Four electrons in a quartic double well, in one dimension

Four electrons (ħ = m = 1) move in the continuum on the whole line, in the potential v(x) = 0.05x⁴ − 0.4x². They have the softened Coulomb repulsion w(r) = 1/√(r² + 1). E is the lowest singlet, and E′ the lowest triplet.

Bounds, including those on v, orbital energies and Onsager's cost, are rounded outwards (lower ones down, upper ones up). Gaps and the percentage recovered come from the printed numbers.

Cutting the line at ±5 with Neumann conditions can only lower E, and v ≥ 21.250 outside. With one, two, three or four electrons out there, their repulsion dropped and the rest bounded as below, the energy is at least 0.601 + 21.250 = 21.851, −0.197 + 2 × 21.250 = 42.303, −0.311 + 3 × 21.250 = 63.439 or 4 × 21.250 = 85.000. So a lower bound for |x| < 5 holds on the whole line, up to 21.851.

Inside the cuts, orbitals 1 to 6 have energies of at least −0.311, −0.174, 0.541, 1.200, 2.031, 2.958. Dropping w gives E ≥ −2 × 0.311 − 2 × 0.174 = −0.970.

Onsager: w is positive definite, so the four electrons with countercharges 1, 1, 1 and 1 at −2.25, −1.25, 1.25 and 2.25 have energy ≥ 0, self-terms included. In place of their repulsion, v gains w(|x + 2.25|) + w(|x + 1.25|) + w(|x − 1.25|) + w(|x − 2.25|), at a cost of ½(4 + 1² + 1² + 1² + 1²)w(0) + 2w(1) + w(2.5) + 2w(3.5) + w(4.5) ≤ 6.552. The new levels inside the cuts give E ≥ 2 × 1.909 + 2 × 2.042 − 6.552 = 1.350, recovering 83% of w's effect (about 2.80).

A preliminary trial state gives E ≤ 1.83. Bazley's inequality w ≥ P[P(w + c)⁻¹P]⁻¹P − c holds for any projection P and shift c > 0. If P keeps the orbital products with energy under the cutoff 1.83 + 6c, all others stay at or above 1.83, and a finite matrix gives the bound. Projected singly, the pairs in the orbitals (1,1,2,2), even or odd under exchange, would trade means for harmonic means:
pair | number | ⟨w⟩ | 1/⟨1/(w + 0.15)⟩ − 0.15
(1,1) even | 1 | 0.569 | 0.476
(1,2) odd | 3 | 0.548 − 0.223 ≈ 0.325 | 0.304
(1,2) even | 1 | 0.548 + 0.223 ≈ 0.771 | 0.723
(2,2) even | 1 | 0.551 | 0.431
First order is about −0.970 + 0.569 + 3 × 0.325 + 0.771 + 0.551 ≈ 1.896. The cutoff 2.73 keeps 27 singlets and gives 1.815. The best trial state's main configurations in the first eight orbitals have these uncertified weights.
orbitals | energy | in that matrix's lowest state | in the best trial state
(1,1,2,2) | −2 × 0.311 − 2 × 0.174 = −0.970 | 0.9500 | 0.9497
(1,2,2,3) | −0.311 − 2 × 0.174 + 0.541 = −0.118 | 0.0333 | 0.0321
(1,1,2,4) | −2 × 0.311 − 0.174 + 1.200 = 0.404 | 0.0109 | 0.0107
(1,2,2,5) | −0.311 − 2 × 0.174 + 2.031 = 1.372 | 0.0019 | 0.0020
(1,2,3,4) | −0.311 − 0.174 + 0.541 + 1.200 = 1.256 | 0.0009 | 0.0013
(1,1,3,3) | −2 × 0.311 + 2 × 0.541 = 0.460 | 0.0010 | 0.0012
(1,1,2,6) | −2 × 0.311 − 0.174 + 2.958 = 2.162 | 0.0007 | 0.0009
all others | – | 0.0013 | 0.0021

Rayleigh–Ritz with walls at ±5 gives upper bounds, and gaps are relative to w's effect, 2.80.
c | cutoff | Neumann states | lower | upper | gap | time
0.15 | 2.73 | 27 | 1.815 | 1.830 | 0.54% | 0.11 s
0.5 | 4.83 | 77 | 1.8251 | 1.8274 | 0.082% | 0.16 s
1 | 7.83 | 205 | 1.82665 | 1.82707 | 0.015% | 0.25 s
2 | 13.83 | 714 | 1.826967 | 1.827008 | 0.0015% | 0.93 s
At the fixed cutoff 7.83, c = 0.05 gives 1.82600, c = 0.5 gives 1.82646, c = 1 gives 1.82665 and c = 1.1 gives only the omitted states' 7.83 − 6 × 1.1 = 1.23. Altogether 1.826967 ≤ E ≤ 1.827008.

The same method encloses the other states.
state | bound without w (inside the cuts) | main orbitals and weight | lower | upper | minus E
lowest triplet | −0.255 | (1,1,2,3), 93% | 2.553620 | 2.553662 | [0.726612, 0.726695]
lowest quintet | 1.256 | (1,2,3,4), 98% | 3.785919 | 3.785936 | [1.958911, 1.958969]
The ratio of the quintet's excitation energy to the triplet's lies in [2.69564, 2.69604].

Other repulsions give:
w | E | E′ − E
0.1/√(r² + 1) | [−0.68183, −0.68181] | [0.71819, 0.71822]
0.25/√(r² + 1) | [−0.25609, −0.25607] | [0.72223, 0.72227]
0.5/√(r² + 1) | [0.44609, 0.44612] | [0.72677, 0.72688]
1.5/√(r² + 1) | [3.18165, 3.18178] | [0.71376, 0.71432]